One qubit and two modes with anisotropic coupling

With Pauli matrices X, Y, Z and untruncated oscillators a and b, in units of a's quantum,
H = 1.5Z + a†a + 0.5b†b + [(0.4X + 0.2iY)a† + h.c.] + [(X − 0.5iY)b† + h.c.].
Bound the ground energy E from below, by sums of squares and by constraints on the ground state's moments.

Bounds are rounded outwards (lower ones down, upper ones up). Gaps and percentages come from the printed numbers, unless stated otherwise.

H is real and commutes with Z(−1)^(a†a + b†b). A Ritz state with up to 20 quanta gives E ≤ −2.43716, which is S ≈ 0.937 below the uncoupled level at −1.500. Dropping the squares A†A with A = 0.4X + 0.2iY + a and 0.5A†A with A = 2X − iY + b leaves −2.7 − 0.34Z, so E ≥ −3.0400, a gap of 0.64 S.

Any other squares A†A may be dropped too, if what remains acts on the qubit alone. Letting A combine a, a†, b, b† and qubit operators of the same symmetry gives −2.7230, closing 53% of that gap. Further terms in A, the best pair first:
Zb and Zb†: −2.4635, 96% closed (in their place, the pair with Za would reach about −2.6119).

Rounded, such a certificate is H = R + Σ Qᵢⱼvᵢ†vⱼ, with Q positive semidefinite and given by its lower triangle:
v = (X, iY, a, a†, b, b†, Zb, Zb†),
Q = [0.468; −0.732, 1.962; 0.343, 0.059, 0.989; 0.057, −0.141, 0, 0.011; 0.012, −0.041, 0.001, 0.003, 0.002; 0.018, 0.034, −0.003, −0.001, −0.003, 0.019; −0.383, 0.932, 0.001, −0.068, −0.018, 0.003, 0.455; 0.042, 0.038, 0.068, −0.001, −0.003, 0.018, 0.003, 0.024].
Expanding reproduces H's terms with oscillators, for example:
Xa: 0.343 + 0.057 = 0.4
iYa: −0.059 − 0.141 = −0.2
Xb: 0.012 + 0.018 + 0.932 + 0.038 = 1
iYb: 0.383 + 0.042 + 0.041 + 0.034 = 0.5
a†a: 0.989 + 0.011 = 1
b†b: 0.002 + 0.019 + 0.455 + 0.024 = 0.5
ab: −0.003 + 0.003 = 0
b†a: 0.001 − 0.001 = 0
b²: −0.003 + 0.003 = 0
Zab: 0.068 − 0.068 = 0
What remains is R = −2.484, so E ≥ −2.484. This short version closes 92% of the first gap.

Allowing every A that is linear in the oscillators is the same as minimizing ⟨H⟩ over moments of degree 2 with all ⟨A†A⟩ ≥ 0, and gives −2.4623. An eigenstate also has ⟨[H, O]⟩ = 0, which that optimum violates. Of the most violated cases, these four gain most, with shares from unrounded bounds:
[H, Xb] = −1 − 0.5Z − 0.5Xb + 3iYb − 0.4(Zab − Za†b) + Zb² − Zb†b has the mean 0.14. Imposed alone, it closes 22% of what is left.
[H, Xa] = −0.4 + 0.2Z − Xa + 3iYa − 0.4(Za² − Za†a) + Zab − Zb†a has the mean 0.031. Imposed alone, it closes 1.3% of what is left.
[H, iYb] = −0.5 − Z + 3Xb − 0.5iYb − 0.8(Zab + Za†b) − 2(Zb² + Zb†b) has the mean −0.13. Imposed alone, it closes under 1% of what is left.
[H, iYa] = 0.2 − 0.4Z + 3Xa − iYa − 0.8(Za² + Za†a) − 2(Zab + Zb†a) has the mean −0.032. Imposed alone, it closes under 1% of what is left.
A ground state has ⟨O†[H, O]⟩ ≥ 0 as well, since O cannot lower its energy. The cases that limit the fourth moments are
O = a²: ⟨0.8Xa†²a + 0.4iYa†²a + 2a†²a²⟩ ≤ 0.
O = ab: ⟨Xa†b†a − 0.5iYa†b†a + 0.4Xa†b†b + 0.2iYa†b†b + 1.5a†b†ab⟩ ≤ 0.
O = b²: ⟨2Xb†²b − iYb†²b + b†²b²⟩ ≤ 0.

In the table O runs over the products whose commutator fits the degree, and ⟨Oᵢ†[H, Oⱼ]⟩ is a positive matrix.
constraints | moments | lower bound | gap/S | time
degree 2: squares | 17 | −2.4623 | 0.027 | 20 ms
and [H, O] | 17 | −2.4552 | 0.019 | 20 ms
and O†[H, O] | 17 | −2.4552 | 0.019 | 30 ms
degree 4: squares alone | 75 | −2.4623 | 0.027 | 60 ms
and O†[H, O] for O = a², ab, b² | 75 | −2.4412 | 0.0043 | 40 ms
and [H, O] | 75 | −2.4393 | 0.0023 | 50 ms
and O†[H, O] | 75 | −2.43732 | 1.7e-4 | 90 ms
Squares of degree 4 alone gain nothing, as their quartic terms cannot cancel. The solver's residuals are bounded with the ground state's ‖aᵏψ‖ ≤ 0.6ᵏ and ‖bᵏψ‖ ≤ 3ᵏ, which follow from taking those powers for O. Maximizing ⟨H⟩ under the last row's constraints gives E ≤ −2.43623 with no trial state.

With ⟨H⟩ held below the Ritz bound, the sixth row encloses these moments of the equal mixture of ground states:
moment | first row's optimum (uncertified) | proved
⟨Z⟩ | −0.292 | [−0.347, −0.338]
⟨Xa⟩ | −0.356 | [−0.363, −0.358]
⟨iYa⟩ | 0.033 | [0.037, 0.042]
⟨Xb⟩ | −1.767 | [−1.75, −1.71]
⟨iYb⟩ | −0.136 | [−0.05, −0.02]
⟨a²⟩ | 0.136 | [0.135, 0.138]
⟨a†a⟩ | 0.137 | [0.139, 0.143]
⟨b†b⟩ | 3.616 | [3.42, 3.52]